A sum of squares for a compass model on a graph of eight sites and nine bonds

Each site has a spin ½ with Pauli matrices X, Y, Z, and a string is a product of these. Enclose the lowest eigenvalue E₀ of
  (a) H = −Z₁Z₂ − X₁X₃ − X₂X₄ − Y₃Y₄ − Z₃Z₅ − Z₄Z₆ − Y₅Y₆ − X₅X₇ − X₆X₈
  (b) H = X₁X₂ + 3Z₁Z₃ + 3Z₂Z₄ + 3Y₃Y₄ + X₃X₅ + X₄X₆ + 3Y₅Y₆ + Z₅Z₇ + Z₆Z₈

Bounds are rounded outwards (lower ones down, upper ones up). Unless stated otherwise, percentages come from the rounded numbers as printed.

(a) Giving each term its own lowest eigenvalue, E₀ ≥ −9. The aim is to write the energy as a constant plus squares A†A, whose means cannot be negative. H is unchanged by the site permutation (1 2)(3 4)(5 6)(7 8). Average the ground state over the group that this generates, and write ≃ between operators that then have equal means. Then H ≃ −Z₁Z₂ − 2X₁X₃ − Y₃Y₄ − 2Z₃Z₅ − Y₅Y₆ − 2X₅X₇. In A†A, two strings with real coefficients leave a cross term only if they commute, and a relative factor i reverses that. Take
  A₁ = 6Z₄Z₆ − Y₅Y₆ − 3X₆X₈ − iZ₁Y₂X₄ + 3iZ₄Y₅X₆ − 6iZ₄Y₆X₈
    A₁†A₁ = 92 + 12Z₁Y₂Y₄Z₆ − 36Y₅Y₆ − 72X₆X₈ − 42Z₄Z₆ ≃ 92 + 12Y₁Z₂Y₃Z₅ − 36Y₅Y₆ − 72X₅X₇ − 42Z₃Z₅
  A₂ = 5 − 6Y₃Y₄ − 3Z₃Z₅ − 4iX₁Z₃Y₄ + 2iX₁Y₃Z₅
    A₂†A₂ = 90 − 60Y₃Y₄ − 30Z₃Z₅ − 60X₁X₃
  A₃ = 3 − 2Z₁Z₂ − 2X₂X₄ − iX₂Y₄Z₆
    A₃†A₃ = 18 − 12Z₁Z₂ − 12X₂X₄ − 4Z₁Y₂Y₄Z₆ − 4Z₄Z₆ ≃ 18 − 12Z₁Z₂ − 12X₁X₃ − 4Y₁Z₂Y₃Z₅ − 4Z₃Z₅
Let W = 5A₁†A₁ + 3A₂†A₂ + 15A₃†A₃, and compare it with the energy term by term:
operator | coefficient in W | in 180H
Z₁Z₂ | 15·(−12) = −180 | −180
X₁X₃ | 3·(−60) + 15·(−12) = −360 | −360
Y₃Y₄ | 3·(−60) = −180 | −180
Z₃Z₅ | 5·(−42) + 3·(−30) + 15·(−4) = −360 | −360
Y₅Y₆ | 5·(−36) = −180 | −180
X₅X₇ | 5·(−72) = −360 | −360
Y₁Z₂Y₃Z₅ | 5·12 + 15·(−4) = 0 | 0
1 | 5·92 + 3·90 + 15·18 = 1000 | 0
So 180H ≃ W − 1000. As ⟨W⟩ ≥ 0, E₀ ≥ −50/9 ≥ −5.5556.

For an upper bound, start from the uniform mixture with X₁X₃ = X₂X₄ = X₅X₇ = X₆X₈ = 1. With c = cos θ and s = sin θ, U = exp(iθG/2) has U†PU = cP + i·sPG if P anticommutes with G. Apply U in turn for
  G = Z₅Y₆X₇, c₁ = 15/17, s₁ = −8/17
  G = X₂Y₃Z₄, c₂ = 15/17, s₂ = −8/17
  G = Z₁Y₂X₄, c₃ = 12/13, s₃ = 5/13
  G = Z₄Y₆X₈, c₄ = 12/13, s₄ = 5/13
Only products of the fixed strings have nonzero means in the starting state, so ⟨Z₁Z₂⟩ = c₂s₃ = 75/221, ⟨X₁X₃⟩ = c₂c₃ = 180/221, ⟨X₂X₄⟩ = c₂c₃c₄ = 2160/2873, ⟨Y₃Y₄⟩ = −s₂c₃c₄ = 1152/2873, ⟨Z₃Z₅⟩ = 0, ⟨Z₄Z₆⟩ = c₁s₄ = 75/221, ⟨Y₅Y₆⟩ = −s₁ = 8/17, ⟨X₅X₇⟩ = c₁ = 15/17, ⟨X₆X₈⟩ = c₁c₄ = 180/221. This gives ⟨H⟩ = −75/221 − 180/221 − 2160/2873 − 1152/2873 − 75/221 − 8/17 − 15/17 − 180/221 ≤ −4.8134.

Hence −5.5556 ≤ E₀ ≤ −4.8134, a gap of 15% of the trial energy's depth below the spectrum's mean (at 0). Numerically (uncertified) E₀ ≈ −5.4940, so the upper bound has 92% of the slack. Of the unrounded lower bound's slack in the ground state, in shares rounded to add up, the squares in turn hold 34%, 41%, 25%.

(b) Term by term, E₀ ≥ −17. Average as before. Then H ≃ X₁X₂ + 6Z₁Z₃ + 3Y₃Y₄ + 2X₃X₅ + 3Y₅Y₆ + 2Z₅Z₇. Take
  A₁ = 3 + 2X₁X₂ + 2Z₂Z₄
    A₁² = 17 + 12X₁X₂ + 12Z₂Z₄ ≃ 17 + 12X₁X₂ + 12Z₁Z₃
  A₂ = 5Z₂ + 6Z₄ − 3iY₃X₄ + iY₄X₆
    A₂†A₂ = 71 + 60Z₂Z₄ + 36Y₃Y₄ + 12X₄X₆ ≃ 71 + 60Z₁Z₃ + 36Y₃Y₄ + 12X₃X₅
  A₃ = 3Y₅ + 4Y₆ − iX₄Z₆ + 2iX₆Z₈
    A₃†A₃ = 30 + 24Y₅Y₆ + 8X₄X₆ + 16Z₆Z₈ ≃ 30 + 24Y₅Y₆ + 8X₃X₅ + 16Z₅Z₇
Let W = 2A₁² + 2A₂†A₂ + 3A₃†A₃:
operator | in W | in 24H
X₁X₂ | 2·12 = 24 | 24
Z₁Z₃ | 2·12 + 2·60 = 144 | 144
Y₃Y₄ | 2·36 = 72 | 72
X₃X₅ | 2·12 + 3·8 = 48 | 48
Y₅Y₆ | 3·24 = 72 | 72
Z₅Z₇ | 3·16 = 48 | 48
1 | 2·17 + 2·71 + 3·30 = 266 | 0
So 24H ≃ W − 266. Thus E₀ ≥ −133/12 ≥ −11.0834.

For an upper bound, take these blocks side by side (unnormalized, with Z = 1 on ↑):
  7|↑↑⟩ − |↓↓⟩ on sites 1 and 2, with ⟨Z₁⟩ = ⟨Z₂⟩ = 24/25, ⟨X₁X₂⟩ = −7/25
  |↑↑⟩ + 4|↓↓⟩ on sites 3 and 4, with ⟨X₃⟩ = ⟨X₄⟩ = 0, ⟨Z₃⟩ = ⟨Z₄⟩ = −15/17, ⟨Y₃Y₄⟩ = −8/17
  |↑↑⟩ + 2|↓↓⟩ on sites 5 and 6, with ⟨X₅⟩ = ⟨X₆⟩ = 0, ⟨Z₅⟩ = ⟨Z₆⟩ = −3/5, ⟨Y₅Y₆⟩ = −4/5
  |↑⟩ on site 7, with ⟨Z₇⟩ = 1
  |↑⟩ on site 8, with ⟨Z₈⟩ = 1
A term's mean is the product of its parts' means in the blocks. This gives ⟨H⟩ = −7/25 + 3·(24/25)·(−15/17) + 3·(24/25)·(−15/17) + 3·(−8/17) + 3·(−4/5) − 3/5 − 3/5 = −4409/425 ≤ −10.3741.

Hence −11.0834 ≤ E₀ ≤ −10.3741, a gap of 6.8% of the trial energy's depth below the spectrum's mean (at 0). Numerically E₀ ≈ −11.0079, so the upper bound has 89% of the slack. The squares hold 49%, 12%, 39%.